Bose–Hubbard model on the chain of linked squares at filling 1/2

Each site of the infinite chain of linked squares (rings ABAB, each joined to the next by a link between A sites) holds any number of bosons, n = b†b. An A site (1/2 of all) has 2 ring bonds and 1 link bond, and a B site has 2 ring bonds.
H = −Σ_ring K_ij − ½ Σ_link K_ij + Σ u_i, with K_ij = b_i†b_j + h.c. and u = (5/2)n(n − 1), to which B sites add 4n.
Bound e, the lowest energy per site at mean density ⟨n⟩ = 1/2.

Bounds and percentage ranges are rounded outwards (lower ends down, upper ends up). Gaps and other percentages come from the printed numbers.

Anderson's bound writes H as a sum of overlapping cluster Hamiltonians h, each at least its lowest level. A chemical potential handles the density: replacing u by v = u + 0.6n shifts e by 0.3. Each h conserves N = Σ n, so small N can be diagonalized (levels at or near the minimum are rounded down, to certified floors). For the tail of large N, h is bounded by a sum of one-site floors, since ±K_ij ≤ n_i + n_j.
A ring bond, from A to B, has h = −K₁₂ + 0.4v₁ + ½v₂. On |0, 2⟩, |1, 1⟩, |2, 0⟩ it is [7.1, −√2, 0; −√2, 2.54, −√2; 0, −√2, 2.48]. For N = 0…2 the lowest levels are 0, −0.1656, 0.928. For whole n the floor is n² − 1.76n ≥ n − 1.76 on A and 1.25n² + 0.05n ≥ n on B, so h ≥ N − 1.76, which is at least 0.24 from N = 2 on.
A link bond has h = −½K₁₂ + 0.2(v₁ + v₂). On |1, 1⟩, |2, 0⟩ (symmetrized) it is [0.24, −1; −1, 1.24]. For N = 0…2 the lowest levels are 0, −0.3801, −0.378. For whole n the floor is 0.5n² − 0.88n ≥ 0.6n − 0.98 on each end, so h ≥ 0.6N − 1.96, which is at least −0.16 from N = 3 on.
So e ≥ −0.3 − 0.1656 + 1/4 × (−0.3801) ≥ −0.561.

For the star of bonds around an A site, let h be 0.77u − 0.69n at the centre, plus the mean of 0.51u − 0.29n − 1.14K over its 2 ring neighbours, plus 0.03u + 0.14n − 0.25K for its link neighbour. For N = 0…6 the lowest levels are 0, −1.0748, −1.073, −0.942, −0.688, −0.315, 0.175. For whole n the floor is 1.925n² − 4.005n ≥ 0.4n − 2.48 on the centre, 0.6375n² − 0.3325n ≥ 0.4n − 0.095 on each of 2 tips and 0.075n² − 0.185n ≥ 0.4n − 1.14 on one tip, so h ≥ 0.4N − 3.81, which is at least −1.01 from N = 7 on.
For the star of bonds around a B site, let h be 0.49u − 0.12n at the centre, plus the mean of 0.2u + 0.14n − 0.86K over its 2 ring neighbours. For N = 0…4 the lowest levels are 0, −0.1188, −0.1197, 0.146, 0.6. For whole n the floor is 1.225n² − 0.245n ≥ 0.6n on the centre and 0.25n² − 0.61n ≥ 0.6n − 1.42 on each of 2 tips, so h ≥ 0.6N − 2.84, which is at least 0.16 from N = 5 on.
The stars add up to H with u replaced by u − 0.41n, so e ≥ 0.205 + 1/2 × (−1.0748) + 1/2 × (−0.1197) ≥ −0.393.

Trial states bound e from above. The best Gutzwiller product of one-site states that was found has probabilities P(0), P(1), … ≈ 0.235, 0.693, 0.071, 0.001, <0.001, … with |⟨b⟩| = 0.73 on A, and 0.844, 0.151, 0.005, <0.001, … with |⟨b⟩| = 0.40 on B. From its unrounded amplitudes, on-site energy 0.522 and hopping −0.716 give e ≤ −0.194. Products of clusters of 2 sites, holding 1/2 of the ring bonds, give −0.224. Matrix-product states of bond dimension 2, 4, 8 and 12 give −0.275, −0.322, −0.323 and −0.323.

In the table, a cluster's bonds first have equal weights within a class, each with its share of its ends. Then each u, n and bond gets its own weight. The chemical potential is optimized for every entry. Sectors up to the listed N (lower for a row's smaller clusters) are certified one by one, on symmetric states, which hold the lowest level by Perron–Frobenius. A double star is a bond and every bond that touches it. 'With all neighbours' adds every adjacent site, and all bonds among them. A ball of radius 2 has the sites within two steps of one, and their bonds. Gaps from the reweighted bounds to −0.323 are relative to T = 0.663, the size of the hopping energy in the matrix-product state.
clusters | sites | N ≤ | states in the largest sector | e ≥ (equal) | e ≥ (reweighted) | gap | seconds
bonds | 2, 2 | 24 | 25 | −0.561 | −0.487 | 25% | 0.2
stars | 4, 3 | 6 | 50 | −0.416 | −0.392 | 10% | 0.2
4-rings + link bonds | 4, 2 | 6 | 30 | −0.428 | −0.394 | 11% | 0.06
double stars | 5, 6 | 9 | 495 | −0.378 | −0.352 | 4.4% | 0.6
bonds with all neighbours | 5, 6 | 9 | 364 | −0.370 | −0.349 | 3.9% | 0.4
4-rings with all neighbours | 6 | 9 | 623 | −0.343 | −0.337 | 2.1% | 0.2
balls of radius 2 | 7, 6 | 10 | 2982 | −0.360 | −0.337 | 2.1% | 0.9

Once averaged over the lattice's symmetries, a state has the same ⟨n⟩, ⟨u⟩ and ⟨K⟩ throughout each class, and reweighting exploits that. The optimum of the equally weighted 4-rings with all neighbours has these uncertified averages:
part | averages | its best share of the class's u or K
α: 2 A sites of degree 3 | ⟨n⟩ = 0.85, ⟨u⟩ = 0.16 | 0.87
β: 2 B sites of degree 2 | ⟨n⟩ = 0.13, ⟨u⟩ = 0.55 | 1.00
γ: 2 A sites of degree 1 | ⟨n⟩ = 1.02, ⟨u⟩ = 0.32 | 0.13
4 ring bonds α–β | ⟨K⟩ = 0.58 | 1.00
2 link bonds α–γ | ⟨K⟩ = 1.00 | 1.00
After reweighting, ⟨u⟩ = 0.18 on A sites, ⟨u⟩ = 0.56 on B sites, ⟨K⟩ = 0.59 on ring bonds and ⟨K⟩ = 0.91 on link bonds. Leaving the weights of n or of u unoptimized gives −0.339 or −0.337. With all weights free, also making equivalent sites agree on every P(n) up to n = 4 adds nothing visible. At the reweighted optimum (−0.337) the 6-site cluster has N = 3 and 4 with weights 0.27 and 0.73. Thus −0.337 ≤ e ≤ −0.323, and the Gutzwiller bound is too high by 19% to 22% of T.

With the hopping scaled by s, using reweighted 4-rings with all neighbours:
s | e ≥ | Gutzwiller e ≤ | its largest |⟨b⟩|
1/4 | −0.019 | 0.001 | 0
1/2 | −0.079 | 0.001 | <0.01
3/4 | −0.184 | −0.044 | 0.60
5/4 | −0.531 | −0.391 | 0.78
3/2 | −0.753 | −0.613 | 0.79
2 | −1.240 | −1.098 | 0.80
As e is concave in s, the true hopping energy at s = 1 is at least (−0.531 + 0.323)/0.25 = −0.832 and at most (−0.323 + 0.184)/0.25 = −0.556.